Choosing moments to bound the energy of a 14-site piece of the square lattice in the attractive Hubbard model

The sites, with one orbital each, lie on a square grid:

             1   2
 3   4   5   6   7
 8   9      10  11  12
                13  14

The 17 nearest-neighbour bonds are 1–2, 3–4–5–6–7, 8–9, 10–11–12, 13–14, 1–6, 2–7, 3–8, 4–9, 6–10, 7–11, 11–13 and 12–14. The Hamiltonian is H = −t Σ hᵢⱼ + U Σ nᵢ↑nᵢ↓, where hᵢⱼ = Σσ (c†ᵢσ cⱼσ + h.c.) hops along a bond. Here t = 1 and U = −4, so energies are in units of t.

E₀ is the lowest energy of this finite lattice model with 14 electrons. Which of 11 families of constraints raise a lower bound on it most cheaply?

Bounds are rounded outwards (lower ones down, upper ones up), and in the table of candidates, shares between 1.5% and 2% are rounded down. Unless stated otherwise, gaps and percentages come from the printed numbers.

The one-electron levels are ±2.712, ±2.162, ±1.859, ±0.960, ±0.725, ±0.264 and 0 (twice), so 14 free electrons leave an open shell, with two in the two orbitals at 0, at a total of −17.36. With the interaction, the best determinant found gives E₀ ≤ −35.022, and a matrix-product state of bond dimension 200 gives E₀ ≤ −36.401. Their difference, 1.379, serves as the correlation energy.

A ground state makes the matrix ⟨A†B⟩ positive semidefinite for A, B in any list of operators, and has ⟨A†(Σnᵢ − 14)⟩ = 0, so the least ⟨H⟩ under these conditions is a lower bound. The first list has 1, cᵢσ, nᵢ, nᵢ↑nᵢ↓, cᵢ↑cᵢ↓, the spins Sᵢ and their adjoints. Averaging over spin rotations, particle–hole conjugation and the four permutations of the sites that preserve H leaves 320 unknown moments, and the bound is −45.363, which up to rounding is the free value plus U for seven pairs. No state has the optimal moments found. They make site 6 empty, single and double with probabilities p₀ = 0.500, p₁ = 0.000 and p₂ = 0.500, for which Cauchy–Schwarz limits √(⟨h₁₆⟩² + ⟨h₅₆⟩² + ⟨h₆₇⟩² + ⟨h₆,₁₀⟩²) to √(8p₁)(√p₀ + √p₂) = 0.00, yet they have √(1.162² + 0.972² + 0.116² + 1.276²) = 1.98.

At site 4 the equations of motion are
  [c₄↑, H] = −c₃↑ − c₅↑ − c₉↑ − 4n₄↓c₄↑,
  [n₄↓c₄↑, H] = −4n₄↓c₄↑ − (n₄↓c₃↑ − S⁻₄c₃↓ + c†₃↓c₄↑c₄↓) − (n₄↓c₅↑ − S⁻₄c₅↓ + c†₅↓c₄↑c₄↓) − (n₄↓c₉↑ − S⁻₄c₉↓ + c†₉↓c₄↑c₄↓).
They suggest some of these 11 candidates, each taken together with adjoints, spin-rotated images and i ↔ j:
- Hubbard operators: nᵢ↓cᵢ↑ on the 14 sites
- bond hops: c†ᵢσ cⱼσ′ on the 17 bonds
- bond pairs: cᵢσ cⱼσ′ on the 17 bonds
- spin-dressed electrons: Sᶻᵢcⱼ↑ + S⁻ᵢcⱼ↓ on the 17 bonds
- pair-dressed holes: c†ⱼ↓cᵢ↑cᵢ↓ on the 17 bonds
- spin-3/2 operators: S⁺ᵢcⱼ↓ on the 17 bonds
- distant pair dressings: c†ₖ↓cᵢ↑cᵢ↓ on the 20 pairs i, k two bonds apart
- distant pairs: cᵢσ cₖσ′ on the 20 pairs i, k two bonds apart
- two-site density matrices: ρ ⪰ 0 on the 17 bonds
- three-site density matrices: ρ ⪰ 0 on the 28 connected triples
- stationarity conditions: ⟨[H, A†B]⟩ = 0, true of any eigenstate, for A and B of the form cᵢ↑ or nᵢ↓cᵢ↑

Each round tries every candidate left. The table gives the share of the remaining gap that it closes, and in brackets the moments that it adds. Of those that close at least 2% and a third of the round's largest share, the best per added moment is kept. A row ends when its family is kept. We stop after six rounds. Figures for sets whose bounds aren't printed use unrounded values.

candidate | round 1 | round 2 | round 3 | round 4 | round 5 | round 6
Hubbard operators | 81% (98) | 74% (85)
bond hops | 61% (441) | 49% (441) | 0% (441) | 6% (330) | 1.5% (330) | 1% (330)
bond pairs | 0% (168) | 12% (168) | 0% (168) | 0.1% (122) | 1% (122) | 0% (122)
spin-dressed electrons | 42% (292) | 19% (279) | 10% (413) | 25% (306)
pair-dressed holes | 0% (260) | 17% (260) | 11% (394) | 23% (306) | 22% (550)
spin-3/2 operators | 0% (200) | 9% (187) | 0% (187) | 1% (122) | 3% (122) | 1% (122)
distant pair dressings | 0% (411) | 9% (411) | 13% (571) | 14% (529) | 11% (844) | 13% (1159)
distant pairs | 0% (459) | 0% (459) | 0% (427) | 0% (404) | 0% (404) | 0% (371)
two-site density matrices | 29% (13)
three-site density matrices | 60% (779) | 44% (766) | 34% (734)
stationarity conditions | 0% (132) | 0% (132) | 0% (96) | 2% (76) | 3% (76) | 4% (76)

round | added | moments | largest block | seconds for the kept set | E₀ ≥ | gap/correlation energy
1 | two-site density matrices | 333 | 13 | 0.1 | −42.786 | 463%
2 | Hubbard operators | 418 | 24 | 0.1 | −38.078 | 122%
3 | three-site density matrices | 1152 | 24 | 1.9 | −37.505 | 80%
4 | spin-dressed electrons | 1458 | 50 | 2.6 | −37.226 | 60%
5 | pair-dressed holes | 2008 | 76 | 3.6 | −37.047 | 47%
6 | distant pair dressings | 3167 | 108 | 13 | −36.965 | 41%

The pair-dressed holes work together with the two-site density matrices: they raise the bound by under 0.001 in round 1, but by 1.089 in round 2. Once the Hubbard operators are in, the gain from bond hops falls from 3.112 to under 0.001. Leaving one family out of the final set multiplies its gap by 1.00 (two-site density matrices), 3.9 (Hubbard operators), 1.53 (three-site density matrices), 1.30 (spin-dressed electrons), 1.31 (pair-dressed holes) and 1.15 (distant pair dressings).

Here are some uncertified moments of the optima found, beside the symmetry-averaged trial state's. Some spin correlations are left out.

moment | round 1 | round 2 | round 6 | trial state
⟨n₁↑n₁↓⟩ | 0.456 | 0.427 | 0.418 | 0.411
⟨n₂↑n₂↓⟩ | 0.456 | 0.416 | 0.411 | 0.404
⟨n₃↑n₃↓⟩ | 0.465 | 0.434 | 0.425 | 0.425
⟨n₄↑n₄↓⟩ | 0.456 | 0.402 | 0.394 | 0.391
⟨n₅↑n₅↓⟩ | 0.456 | 0.418 | 0.406 | 0.402
⟨n₆↑n₆↓⟩ | 0.456 | 0.388 | 0.377 | 0.374
⟨n₇↑n₇↓⟩ | 0.456 | 0.419 | 0.406 | 0.401
⟨h₁₂⟩ | 1.129 | 1.011 | 0.937 | 0.948
⟨h₁₆⟩ | 1.103 | 0.791 | 0.793 | 0.767
⟨h₂₇⟩ | 1.126 | 0.944 | 0.913 | 0.916
⟨h₃₄⟩ | 0.972 | 0.784 | 0.744 | 0.682
⟨h₃₈⟩ | 1.013 | 0.947 | 0.872 | 0.888
⟨h₄₅⟩ | 1.127 | 1.017 | 1.014 | 1.027
⟨h₅₆⟩ | 1.114 | 0.912 | 0.892 | 0.824
⟨S₁·S₂⟩ | – | – | −0.060 | −0.062
⟨S₁·S₆⟩ | – | – | −0.044 | −0.044
⟨S₂·S₇⟩ | – | – | −0.058 | −0.058
⟨S₃·S₄⟩ | – | – | −0.040 | −0.038
⟨S₃·S₈⟩ | – | – | −0.056 | −0.057
⟨S₄·S₅⟩ | – | – | −0.066 | −0.069

With the multipliers checked in interval arithmetic, the families kept give −36.965 ≤ E₀ ≤ −36.401. For other values of U, here is the bracket with the first list and Hubbard operators, and the share of it that one more family closes.

U | −8 | −2 | 1 | 2 | 4 | 8 | 16
E₀ ≤ | −61.050 | −25.865 | −14.358 | −11.865 | −8.399 | −5.050 | −2.713
E₀ ≥ | −62.817 | −26.860 | −14.795 | −12.860 | −10.078 | −6.817 | −3.956
bond hops | 0% | 0% | 0% | 0% | 0% | 0% | 0%
bond pairs | 0% | 0% | 0% | 0% | 0% | 0% | 0%
spin-dressed electrons | 9% | 11% | 62% | 60% | 56% | 58% | 60%
pair-dressed holes | 15% | 9% | 5% | 4% | 4% | 3% | 2%
spin-3/2 operators | 0% | 0% | 0% | 0% | 0% | 0% | 0%
distant pair dressings | 8% | 17% | 22% | 12% | 5% | 1% | 0.2%
distant pairs | 0% | 0% | 0% | 0% | 0% | 0% | 0%
two-site density matrices | 0% | 0% | 0% | 0% | 0% | 0% | 0%
three-site density matrices | 40% | 34% | 41% | 34% | 34% | 39% | 44%
stationarity conditions | 0% | 0% | 0% | 0% | 0% | 0% | 0%